One electron on the bare nuclei of CH₅BO₂ (SMILES CB(O)O)

The 9 nuclei of CH₅BO₂ are fixed by this idealized Z-matrix, in bohr and degrees:
C1
B2 C1 3
O3 B2 2.75 C1 120
O4 B2 2.75 C1 120 O3 180
H5 C1 2.1 B2 110 O3 180
H6 C1 2.1 B2 109 O3 60
H7 C1 2.1 B2 109 O3 −60
H8 O3 1.85 B2 105 C1 −90
H9 O4 1.85 B2 105 C1 90
One nonrelativistic electron in ℝ³ has H = −½Δ − Σ Zᵢ/rᵢ in atomic units. We enclose the deepest levels of this ion, CH₅BO₂³¹⁺.

Bounds are rounded outwards (lower ones down, upper ones up). Percentages come from the printed numbers.

Near a nucleus Z, the other 8 attract by Φ + U₁ + U₂ + …, where the multipole Uₗ has the angular mean square (Mₗrˡ)²/(2l+1), so M₁ is the field. Its 1s level should be near e = −Z²/2 − Φ. Distances are shown rounded, but all sums use them unrounded.
C1: Φ = 5/3 + 2×8/4.98 + 3×1/2.1 + 2×1/5.68 ≈ 6.659, so e ≈ −24.659. The fields, 0.56 from B2, 0.32 from O3, 0.32 from O4, 0.23 from H5 and 4 more, combine to M₁ = 0.947; M₂ = 0.169 and M₃ = 0.169.
B2: Φ = 6/3 + 2×8/2.75 + 1/4.21 + 2×1/4.18 + 2×1/3.69 ≈ 9.076, so e ≈ −21.576. The fields, 1.1 from O3, 1.1 from O4, 0.67 from C1, 0.073 from H8 and 4 more, combine to M₁ = 0.313; M₂ = 0.532 and M₃ = 0.291.
O3: Φ = 6/4.98 + 5/2.75 + 8/4.76 + 1/6.70 + 2×1/5.52 + 1/1.85 + 1/5.48 ≈ 5.937, so e ≈ −37.937. The fields, 0.66 from B2, 0.35 from O4, 0.29 from H8, 0.24 from C1 and 4 more, combine to M₁ = 1.22; M₂ = 0.285 and M₃ = 0.152.
O4: Φ = 6/4.98 + 5/2.75 + 8/4.76 + 1/5.11 + 2×1/6.32 + 1/5.48 + 1/1.85 ≈ 5.937, so e ≈ −37.937. The fields, 0.66 from B2, 0.35 from O3, 0.29 from H9, 0.24 from C1 and 4 more, combine to M₁ = 1.22; M₂ = 0.284 and M₃ = 0.152.

Cutting space into disjoint balls and their exterior, with Neumann conditions, lowers every level. For a nucleus alone in a ball of radius d, the slopes of hydrogen's regular s and p solutions at Zd give floors, in units of Z²: O (d = 1.1) has its first two levels above −0.501×64 and −0.151×64; C (d = 0.9) has its first two levels above −0.504×36 and −0.183×36; B (d = 0.9) has its first two levels above −0.514×25 and −0.198×25; H (d = 0.6) has no level under −2.557. In B2's ball the others attract by at most Σ Z/(distance − 0.9) ≈ 6/2.1 + 2×8/1.85 + 1/3.31 + 2×1/3.28 + 2×1/2.79, which rounds up to 13.2. The exterior's potential is harmonic, so it is lowest on some ball's surface. For each ball, here are that attraction, the floors under its first two levels, and the floor under the potential on its surface.
ball | others | first | second | surface
C1 | 9.3 | −27.5 | −15.9 | −16.0
B2 | 13.2 | −26.1 | −18.2 | −18.8
O3, O4 | 9.0 | −41.1 | −18.7 | −16.3
H8 (the worst H) | 11.6 | −14.2 | – | −13.3
So at most 4 levels lie under ρ = −18.8, set by B2's surface, and the ground energy is at least −41.1, against −512 for the united atom.

With that count, Temple's lower bound lies about σ²/(−18.8 − e) under the energy of a trial function with variance σ². A plain 1s has σ² ≈ M₁²/Z² + 9M₂²/2Z⁴ + 45M₃²/Z⁶. The factor 1 + Σ Uₗ(1/(lZ²) + r/((l+1)Z)), over l ≤ L, cancels those multipoles and gains about 9M₁²/4Z⁴ + 15M₂²/2Z⁶ + 525M₃²/8Z⁸.
C1: σ² ≈ 0.947²/36 + 0.169²/288 + 0.169²/1037 ≈ 0.025, and with every remainder bounded it is at most 0.026, costing 0.026/5.86 = 0.0044. Polarizing gains 0.0016 + 4.6×10⁻⁶ + 1.1×10⁻⁶, and leaves σ² ≤ 0.00023, 6.5×10⁻⁵, 3.0×10⁻⁵ for L = 1, 2, 3.
B2: σ² ≈ 0.313²/25 + 0.532²/139 + 0.291²/347 ≈ 0.0062, and with every remainder bounded it is at most 0.0065, costing 0.0065/2.78 = 0.0023. Polarizing gains 0.00035 + 0.00014 + 1.4×10⁻⁵, and leaves σ² ≤ 0.0025, 0.00037, 5.1×10⁻⁵ for L = 1, 2, 3.
O3: σ² ≈ 1.22²/64 + 0.285²/910 + 0.152²/5825 ≈ 0.023, and with every remainder bounded it is at most 0.024, costing 0.024/19.1 = 0.0013. Polarizing gains 0.00082 + 2.3×10⁻⁶ + 9.0×10⁻⁸, and leaves σ² ≤ 0.00013, 1.1×10⁻⁵, 5.8×10⁻⁶ for L = 1, 2, 3.
O4: σ² ≈ 1.22²/64 + 0.284²/910 + 0.152²/5825 ≈ 0.023, and with every remainder bounded it is at most 0.024, costing 0.024/19.1 = 0.0013. Polarizing gains 0.00082 + 2.3×10⁻⁶ + 9.0×10⁻⁸, and leaves σ² ≤ 0.00013, 1.1×10⁻⁵, 5.8×10⁻⁶ for L = 1, 2, 3.

Lehmann's method treats the 4 functions together: if (H−λ)(H−ρ) is negative on the span of m of them, m levels lie between λ and ρ. Terms between sites are bounded by Cauchy–Schwarz. This and Ritz's upper bounds take 0.4 s of interval arithmetic. The table has each level's enclosure without polarization, its widths before rounding as L grows, and the best enclosure.
level | near | L=0 | widths at L=1, 2, 3 | best | width/Φ
1 | O4 | [−37.9387, −37.9374] | 6×10⁻⁶, 5×10⁻⁷, 3×10⁻⁷ | [−37.9382320, −37.9382317] | 5×10⁻⁶%
2 | O3 | [−37.9380, −37.9367] | 6×10⁻⁶, 5×10⁻⁷, 3×10⁻⁷ | [−37.9375431, −37.9375427] | 7×10⁻⁶%
3 | C1 | [−24.6636, −24.6591] | 4×10⁻⁵, 1×10⁻⁵, 5×10⁻⁶ | [−24.660760, −24.660754] | 9×10⁻⁵%
4 | B2 | [−21.5780, −21.5756] | 0.0009, 0.0001, 2×10⁻⁵ | [−21.57616, −21.57612] | 0.0004%

The O levels spread over at least 0.000688, from O4 up to O3. To more digits C1's e is in [−24.6591869, −24.6591868], so level 3 lies between 0.00156 and 0.00158 below it. The balls' −41.1 was 8.3% too low.